The vertical singlet–triplet gap of 2-picoline, by partitioning

2-Picoline, C₆H₇N, has the SMILES Cc1ccccn1, whose order numbers its heavy atoms. Its heavy atoms are held planar, with these (x, y, z) in Å and their images under x → −x: C1 (0, −0.18, 2.22), C2 (0, −0.14, 0.72), C3 (0, 1.08, 0.02), C4 (0, 1.08, −1.37), C5 (0, −0.15, −2.04), C6 (0, −1.31, −1.27), N7 (0, −1.32, 0.07), H on C1 (0, −1.22, 2.56), H on C1 (−0.88, 0.32, 2.64). The other hydrogens lie on the outer bisectors, with C–H = 1.09 Å. π means odd in x. Ĥ is the Coulomb Hamiltonian of 8 π electrons (42 more are frozen) in 8 orbitals: π₁² π₂² π₃² π₄² of Hartree–Fock (RHF) in cc-pVDZ, and the 4 virtual π combinations closest to the STO-3G space. Its rounded integrals define a finite-basis problem, not the continuum one. Energies are in mEh, with totals counted from E(RHF) = −285.757 Eh. The Fock levels are π₁ −582 (38% on C1), π₂ −513, π₃ −376 (34% on C4), π₄ −332 (28% on C5), π₅ 214 (33% on C4), π₆ 230 (31% on C6), π₇ 443 (19% each on C4 and C5) and π₈ 658. Percentages are uncertified weights of orbitals on atoms and, below, of vectors in excitations i → a of the RHF determinant (only the largest are listed). The active orbitals are then relaxed to minimize the mean energy of the two states below (CASSCF), and keep their names.

Bound G = E(triplet) − E(singlet) between the lowest states of each spin in these orbitals (labels in Cs), from growing sets of perturbatively selected configurations. Bounds are rounded outwards. Widths are taken from the printed bounds; other table entries, intermediate steps and diagnostics use unrounded values.

As an exception, the bounds on G come from the printed bounds on the two energies. The Ritz bound U is rounded up.

Each set starts from the heaviest configuration in its spin's lowest state, as found by an untimed diagonalization. The kept configurations give a Ritz bound U, with residual r. Replacing Ĥ's block among the others by anything smaller gives a lower bound, as a small Schur complement. Two choices are a flat floor q, and a scaled diagonal U + κ(D − U), with D each configuration's mean energy. The best q and κ are found from that whole block, and proved by Cholesky factorizations. For small r, the scaled bound is usually about U − e₂/κ, where e₂ = Σr²/(D − U) is the second-order correction.

The singlet (1764 ¹A′ states) starts from RHF's occupations. Its largest second-order terms are 15.8 (π₃ π₄ → π₅ π₆), 10.8 (π₃² → π₅²) and 9.77 (π₄² → π₆²). With a residual norm of 258.04 and q = 104, the flat bound is 53.35 − √(50.65² + 258.04²) ≈ −209.7.
kept | ms | U | ‖r‖ | q | flat bound | e₂ | κ | scaled bound | state that limits κ
1 | 1400 | 2.7 | 258 | 104 | −209.7 | 78.1 | 0.20 | −178.3 | 35% π₄ → π₅
6 | 1400 | −31.7 | 223 | 104 | −209.9 | 41.6 | 0.25 | −157.4 | 33% π₄ → π₅
28 | 1400 | −63.6 | 148 | 112 | −165.7 | 15.7 | 0.30 | −115.8 | 33% π₄ → π₅
108 | 1300 | −77.5 | 89.9 | 257 | −107.6 | 4.50 | 0.53 | −87.0 | 40% π₃ → π₆
312 | 1400 | −82.0 | 43.3 | 411 | −86.5 | 0.868 | 0.60 | −83.6 | 2.5% π₁ π₂² → π₅ π₆ π₈
794 | 2600 | −82.88 | 17.4 | 448 | −83.55 | 0.123 | 0.68 | −83.08 | 4.8% π₂² π₄ → π₇² π₈
With 312 kept, the scaled bound is 0.58 under the uncertified −83.024, and the flat one 3.5. Plain U − e₂ is no bound: with 1 kept it gives −75.4, above that −83.024.

The triplet (2352 ³A′ states) starts from π₄ → π₆. Left outside is a state that is 75% π₃ → π₅, too low for a useful κ. With a residual norm of 255.04 and q = 91, the flat bound is 134.23 − √(43.23² + 255.04²) ≈ −124.5.
kept | ms | U | ‖r‖ | q | flat bound | e₂ | κ | scaled bound | state that limits κ
1 | 1700 | 177.5 | 255 | 91 | −124.5 | – | – | – | 75% π₃ → π₅
9 | 3800 | 147.3 | 237 | 163 | −101.1 | 63.8 | 0.07 | −78.5 | 67% π₃ → π₆
33 | 3800 | 99.2 | 192 | 238 | −48.2 | 30.5 | 0.30 | 9.7 | 20% π₂ → π₅
131 | 3100 | 73.5 | 122 | 359 | 15.8 | 10.0 | 0.39 | 44.6 | 12% π₃ π₄ → π₅²
399 | 3500 | 64.1 | 69.0 | 436 | 48.7 | 2.55 | 0.58 | 59.2 | 5.0% π₂² → π₆ π₈
1058 | 5900 | 61.40 | 26.9 | 490 | 59.41 | 0.324 | 0.65 | 60.87 | 12% π₁ π₃ π₄² → π₅ π₆ π₇ π₈
With 399 kept, the scaled bound is 1.8 under the uncertified 61.041, and the flat one 12. Plain U − e₂ is no bound: with 9 kept it gives 83.5, above that 61.041. Ignoring the signs outside the kept 399, as Gershgorin's discs do, would cut κ from 0.58 to −0.59.

Row by row, with the better lower bound, G lies in [−127.2, 355.8], [−46.8, 304.7], [73.3, 215.0], [122.1, 160.5], [141.2, 147.7] and [143.75, 144.48]. The last is [3.911, 3.932] eV, with a width of 0.51% of the uncertified |G| = 144.1 mEh. In this space the singlet is lower, as row 3 is the first to show.

Varying C1–C2 (moving its two sides rigidly), with new orbitals and about 45% kept:
C1–C2 | singlet | energy | triplet | energy | G
1.30 Å | ¹A′, 87% RHF's occupations | [−45.65, −45.35] | ³A′, 54% π₄ → π₆ | [95.56, 96.41] | [140.91, 142.06]
1.50 Å | ¹A′, 87% RHF's occupations | [−83.08, −82.88] | ³A′, 54% π₄ → π₆ | [60.87, 61.40] | [143.75, 144.48]
1.70 Å | ¹A′, 87% RHF's occupations | [−65.90, −65.78] | ³A′, 52% π₄ → π₆ | [78.99, 79.29] | [144.77, 145.19]
1.80 Å | ¹A′, 87% RHF's occupations | [−49.213, −49.126] | ³A′, 52% π₄ → π₆ | [95.89, 96.10] | [145.016, 145.313]

So G rises at each step up to 1.70 Å.